Weighted clusters for the spin-1/2 Heisenberg model in a field on the anisotropic honeycomb lattice, J = (0.4, 1), h = 0.8

Spins 1/2 sit on the infinite anisotropic honeycomb lattice. Its 2D cell has two sites (A1, A2), and A2(−1,0) is A2 shifted by (−1,0) cells. Each cell's three bonds form two symmetry classes:
class 1, J₁ = 0.4: A1–A2, A1–A2(−1,0) (making chains)
class 2, J₂ = 1: A1–A2(0,−1) (making dimers)
H = Σ J Sᵢ·Sⱼ − h Σ Sᶻᵢ counts each bond once, with h = 0.8 and ħ = 1. Bound the ground-state energy per site, e.

Bounds are rounded outwards (lower ones down, upper ones up). Unless stated otherwise, gaps and percentages come from the printed numbers.

Let c₁, c₂ be the means of ⟨S·S⟩ over each class and m that of ⟨Sᶻ⟩ over the sites. Then e = 0.4 c₁ + 0.5 c₂ − 0.8 m. Let each bond take the field (4/9)|J| from each end. One bond splits by its total Sᶻ, with levels −0.3, 0.1, −7/90, 5/18 in class 1; −0.75, 0.25, −7/36, 25/36 in class 2. Term by term, e ≥ −0.3 − (1/2) × 0.75 = −0.6750.

Any state bounds e from above. These repeat a unit along the given cell vectors, perhaps with commuting or disjoint gates on top, so that interval arithmetic can evaluate them on the infinite lattice.
optimized unit | repeated by | e ≤
two unentangled spins | (1,0) (0,1) | −0.3138
two spins with 3 commuting gates exp(−iθSᶻSᶻ), one a bond, in local axes | (1,0) (0,1) | −0.3987
one 16-site cluster | (3,−2) (1,2) | −0.4028
one 16-site cluster joined by four 4-site gates | (2,0) (2,−4) | −0.4092

For Anderson's cluster bound, spread one cell's total couplings, 0.8 for c₁, 1 for c₂ and −1.6 for m, over the matching terms in a cluster, to make an operator W. Averaged over its symmetry copies, ⟨W⟩ = 2e in the ground state, so e ≥ λ/2 for its lowest eigenvalue λ. The weights can be tuned, and other terms added with weights that cancel over equivalent places, since neither changes that average. These are six of 44 clusters tried with tuned weights, each the best trade-off of bound and simplicity in its size range, except V, picked as a weaker contrast:
I, a class-2 bond with three of its four neighbours: A1, A2(0,−1), A1(0,−1), A1(1,−1), A2(−1,0)
II, A1 with its three neighbours and three further sites: A1, A2(0,−1), A2, A2(−1,0), A1(0,1), A1(−1,1), A2(−1,1)
III, A1 with its three neighbours and five further sites: A1, A2(0,−1), A2, A2(−1,0), A1(0,1), A1(−1,1), A2(−1,1), A1(1,0), A1(−1,0)
IV, a hexagon with its six neighbours: A1, A2, A1(1,0), A2(1,−1), A1(1,−1), A2(0,−1), A1(0,1), A2(1,−2), A1(0,−1), A2(1,0), A2(−1,0), A1(2,−1)
V, a class-2 bond with its four neighbours and six further sites: A1, A2(0,−1), A2, A1(0,−1), A2(−1,0), A1(1,−1), A1(0,1), A1(−1,1), A2(0,−2), A2(1,−2), A2(−1,1), A1(1,−2)
VI, a class-2 bond with its four neighbours and eight further sites: A1, A2(0,−1), A2, A1(0,−1), A2(−1,0), A1(1,−1), A1(1,0), A1(−1,0), A2(1,−1), A2(−1,−1), A1(0,1), A1(−1,1), A2(0,−2), A2(1,−2)

The table has certified lower bounds on e, with the number of free weights in brackets. The gap is from a row's best bound to the best trial state's energy, relative to that energy's magnitude, 0.4092.
cluster | sites | bonds by class | equal weights | tuned weights | added pair terms | added three-site terms | gap | seconds
I | 5 | 3+1 | −0.6300 | −0.4543 (6) | −0.4487 (14) | −0.4458 (32) | 8.9% | 0.3
II | 7 | 4+3 | −0.4766 | −0.4395 (6) | −0.4317 (16) | −0.4287 (46) | 4.8% | 0.7
III | 9 | 6+3 | −0.5275 | −0.4331 (8) | −0.4261 (26) | −0.4235 (92) | 3.5% | 4
IV | 12 | 8+4 | −0.5269 | −0.4260 (5) | −0.4213 (19) | −0.4196 (71) | 2.5% | 14
V | 12 | 8+5 | −0.4756 | −0.4277 (5) | −0.4240 (19) | −0.4214 (73) | 3.0% | 18
VI | 14 | 8+7 | −0.4429 | −0.4221 (6) | −0.4185 (28) | not run | 2.3% | 11
On VI, tuned weights close 62% of the gap from −0.4429 and added pair terms 11%.

Number the sites of VI from 1 to 14. Each row's terms share its weight evenly.
for | terms | equal weight | mean in a ground state of that W | tuned weight
c₁ | 1–3, 1–5, 2–4, 2–6 | 0.4 | −0.306 | 0.592
c₁ | 3–7, 4–10, 5–8, 6–9 | 0.4 | −0.373 | 0.208
c₂ | 1–2 | 1/7 | −0.332 | 0.443
c₂ | 3–11, 4–13, 5–12, 6–14 | 4/7 | −0.411 | 0.433
c₂ | 7–9, 8–10 | 2/7 | −0.361 | 0.124
m | 1, 2 | −8/35 | 0.147 | −0.689
m | 3, 4, 5, 6 | −16/35 | −0.047 | −0.457
m | 7, 8, 9, 10 | −16/35 | 0.155 | −0.211
m | 11, 12, 13, 14 | −16/35 | 0.319 | −0.243
Equal weights let m be −0.047 on site 3 but 0.319 on the equivalent site 11. Tuning gives these two terms the weights −0.11 and −0.061, and both means become 0.101 in a mixture of the tuned W's lowest states. For total Sᶻ = 0, 1, 2, 3, 4, W's lowest levels are −0.8297, −0.8440, −0.8442, −0.8290, −0.7862, and no other sector goes below the least of them. With these rounded weights, interval Cholesky factorization proves W ≥ −0.8442, so e ≥ −0.4221.

That optimum still tells apart operators that the lattice makes equivalent. Added terms equalize the sets (a), (b) and (c) in turn, each the best of up to four tried, using six of the 22 further free weights.
set | added terms | mean just before its turn | weight
(a) | SˣSˣ + SʸSʸ on 1–4, 1–6, 2–3, 2–5 | 0.138 | −0.016
(a) | SˣSˣ + SʸSʸ on 1–11, 1–12, 2–13, 2–14 | 0.136 | −0.08
(a) | SˣSˣ + SʸSʸ on 3–9, 4–8, 5–10, 6–7 | 0.138 | −0.062
(a) | SˣSˣ + SʸSʸ on 7–11, 8–12, 9–14, 10–13 | 0.175 | 0.158
(b) | SˣSˣ + SʸSʸ on 1–7, 1–8, 2–9, 2–10 | 0.114 | −0.031
(b) | SˣSˣ + SʸSʸ on 3–5, 4–6 | 0.118 | −0.048
(b) | SˣSˣ + SʸSʸ on 11–12, 13–14 | 0.163 | 0.079
(c) | SˣSˣ + SʸSʸ on 3–10, 4–7, 5–9, 6–8 | 0.120 | −0.055
(c) | SˣSˣ + SʸSʸ on 7–12, 8–11, 9–13, 10–14 | 0.147 | 0.055
The nine earlier weights are now 0.587, 0.213, 0.477, 0.463, 0.06, −0.721, −0.511, −0.124, −0.244. With this rounding, W ≥ −0.8384, so e ≥ −0.4192, a gain of 0.0029. With unrounded weights, the three steps bring 55%, 32% and 13% of the gain. The table's −0.4185 comes from a separate certificate, with all 28 free weights tuned to seven decimals.

The best lower bound is the table's entry for VI with added pair terms, whose certificate isn't printed. So −0.4185 ≤ e ≤ −0.4092, which is 0.0954 to 0.1047 below the unentangled state's −0.3138. Diagonalizing 16 sites with periods (3,−2) (1,2) gives an uncertified −0.4152.
uncertified mean | optimum of cluster VI | best trial state | difference × coefficient in e
c₁ | −0.2212 | −0.1946 | 0.0106
c₂ | −0.4965 | −0.4989 | −0.0012
m | 0.1021 | 0.1025 | −0.0003
The last column adds up to 0.0091, which differs from cluster VI's gap of 0.0093 owing to rounding.

Retuning cluster IV, without added terms, at other values of h gives these bounds, beside its uncertified means:
h | e ≥ | c₁ | c₂ | m
0.2 | −0.4031 | −0.16 | −0.67 | 0.01
0.4 | −0.4050 | −0.18 | −0.65 | 0.02
0.6 | −0.4111 | −0.22 | −0.59 | 0.05
1 | −0.4510 | −0.24 | −0.40 | 0.16
1.2 | −0.4867 | −0.20 | −0.31 | 0.21
1.6 | −0.5964 | −0.06 | −0.08 | 0.33
Used as a trial state at another h, the original ground state has energy e + (−m)(h − 0.8), which can't be below that row's bound. Since e ≤ −0.4092, h = 1.2 gives m ≤ (−0.4867 + 0.4092)/(−0.4) ≤ 0.194 and h = 0.4 gives m ≥ (−0.4050 + 0.4092)/0.4 ≥ 0.010.